Weighted Anderson clusters for the spin-(½, 3/2, ½) Heisenberg double comb

Each cell n ∈ ℤ has spins aₙ, bₙ and cₙ of lengths ½, 3/2 and ½ (ħ = 1), and

H = Σₙ [bₙ·bₙ₊₁ + 0.5 (aₙ·bₙ + bₙ·cₙ)].

Bound the ground-state energy per cell, e, by sharing each coupling among its copies in a finite cluster, equally and then optimally.

Gaps and percentage ranges come from the printed, rounded bounds, and the ranges are rounded outwards (lower ends down, upper ends up).

If the translates of K add up to H, then e is at least K's lowest level. All bounds are verified and rounded outwards. On the consecutive sites b₁, c₁, a₂, b₂ (written b₁…b₂), equal shares give

K = b₁·b₂ + (1/2) (a₂·b₂ + b₁·c₁).

For total spin 0, with b₁ + c₁ of length 1 or 2, the matrix is [[−35/8, √15/8], [√15/8, −21/8]]. The sectors of K begin at −4.5 for total spin 0 (2 multiplets), −4.037 for 1 (4), −2.663 for 2 (4), −0.323 for 3 (3) and 3 for 4 (1). So e ≥ −4.5.

On a₁…b₂, equal shares give

K = b₁·b₂ + (1/4) (a₁·b₁ + a₂·b₂) + (1/2) b₁·c₁.

The sectors of K begin at −4.317 for total spin ½ (6 multiplets), −4.032 for 3/2 (8), −2.645 for 5/2 (7), −0.311 for 7/2 (4) and 3 for 9/2 (1). So e ≥ −4.317.

The lowest multiplet has ⟨a₁·b₁⟩ = −0.64 and ⟨a₂·b₂⟩ = −1.01. To first order, moving part of a positive coupling to a copy with a higher mean raises the level. Optimizing and rounding gives

K = b₁·b₂ + 0.5 a₁·b₁ + 0.5 b₁·c₁.

The sectors of K begin at −4.277 for total spin ½, −4.277 for 3/2, −2.762 for 5/2, −0.356 for 7/2 and 3 for 9/2. The lowest is a root of 4λ³ + 33λ² + 82λ + 60. So e ≥ −4.277. These shares leave a₂ out altogether.

Matrix-product states of bond dimension χ give e ≤ −3.476 (χ = 2), −3.547 (χ = 4), −3.566 (χ = 8), −3.572 (χ = 16) and −3.574 (χ = 32 to 48). For 10 of the 18 clusters tried, picked by their results, the table has the lower bound with equal shares, that level's total spin, and the bound with optimized shares. A gap is the distance to −3.574 as a fraction of |e| ≈ 3.574.

cluster | spins | states | equal shares | total spin | gap | optimized | gap | time
b₁…b₂ | 4 | 64 | −4.5 | 0 | 26% | −4.5 | 26% | 0.01 s
a₁…b₂ | 5 | 128 | −4.317 | ½ | 21% | −4.277 | 20% | 0.02 s
a₁…c₂ | 6 | 256 | −4.277 | 0 | 20% | −4.277 | 20% | 0.01 s
a₁…a₃ | 7 | 512 | −4.277 | ½ | 20% | −4.277 | 20% | 0.01 s
c₁…c₃ | 7 | 512 | −4.277 | ½ | 20% | −4.277 | 20% | 0.02 s
b₁…b₃ | 7 | 1024 | −3.840 | 3/2 | 7.4% | −3.75001 | 4.9% | 0.05 s
a₁…b₃ | 8 | 2048 | −3.844 | 1 | 7.6% | −3.75001 | 4.9% | 0.2 s
b₁…a₄ | 9 | 4096 | −3.844 | degenerate | 7.6% | −3.75001 | 4.9% | 0.3 s
b₁…b₄ | 10 | 16384 | −3.812 | 0 | 6.7% | −3.731 | 4.4% | 1 s
c₁…a₅ | 11 | 16384 | −3.847 | degenerate | 7.6% | −3.75001 | 4.9% | 1 s

So −3.731 ≤ e ≤ −3.574. The lower bound comes from the row b₁…b₄, by a separate certificate that is not printed. Optimized, b₁…b₃ already beats the −3.812 of ten spins with equal shares. The cluster a₁…a₃, which cuts b₀·b₁ on the left and b₂·b₃, a₃·b₃ on the right, leaves an optimized gap of 0.703, which is 4.0 times the 0.17601 of b₁…b₃, which cuts b₀·b₁, a₁·b₁ on the left and b₃·b₄, b₃·c₃ on the right. On b₁…b₃ optimizing gains 0.08999. With the rest kept equal, reweighting bₙ·bₙ₊₁ alone recovers under 0.1% of the unrounded gain; aₙ·bₙ and bₙ·cₙ alone, over 99.9%.

On b₁…b₄, the rounded shares below, listed from left to right, prove e ≥ −3.732. This cluster's −3.731 in the table above uses the shares before rounding. At the optimum, some state of the lowest level gives all copies of a term one mean. The means are uncertified.

term | copies' means at equal shares | new shares | common mean at the optimum | trial state
bₙ·bₙ₊₁ | −3.00, −2.52, −3.00 | 0.26, 0.48, 0.26 | −2.804 | −2.667
aₙ·bₙ | −0.89, −0.89, −1.13 | 0.24, 0.23, 0.03 | −0.927 | −0.908
bₙ·cₙ | −1.13, −0.89, −0.89 | 0.03, 0.23, 0.24 | −0.927 | −0.908

The classical energy is −3, so fluctuations deepen it by 19.1 to 24.4%. Linear spin-wave theory gives −3.5548, above [−3.731, −3.574].

With coupling J on aₙ·bₙ and bₙ·cₙ, the cluster a₁…b₂ has these rounded best shares. The upper bounds use χ ≤ 16.

J | equal-share bound | shares of aₙ·bₙ | e ≥ | e ≤
0.25 | −3.920 | 0.25, 0 | −3.906 | −3.147
0.75 | −4.800 | 0.75, 0 | −4.741 | −4.046
1 | −5.320 | 1, 0 | −5.25 | −4.553
1.5 | −6.418 | 1.5, 0 | −6.343 | −5.632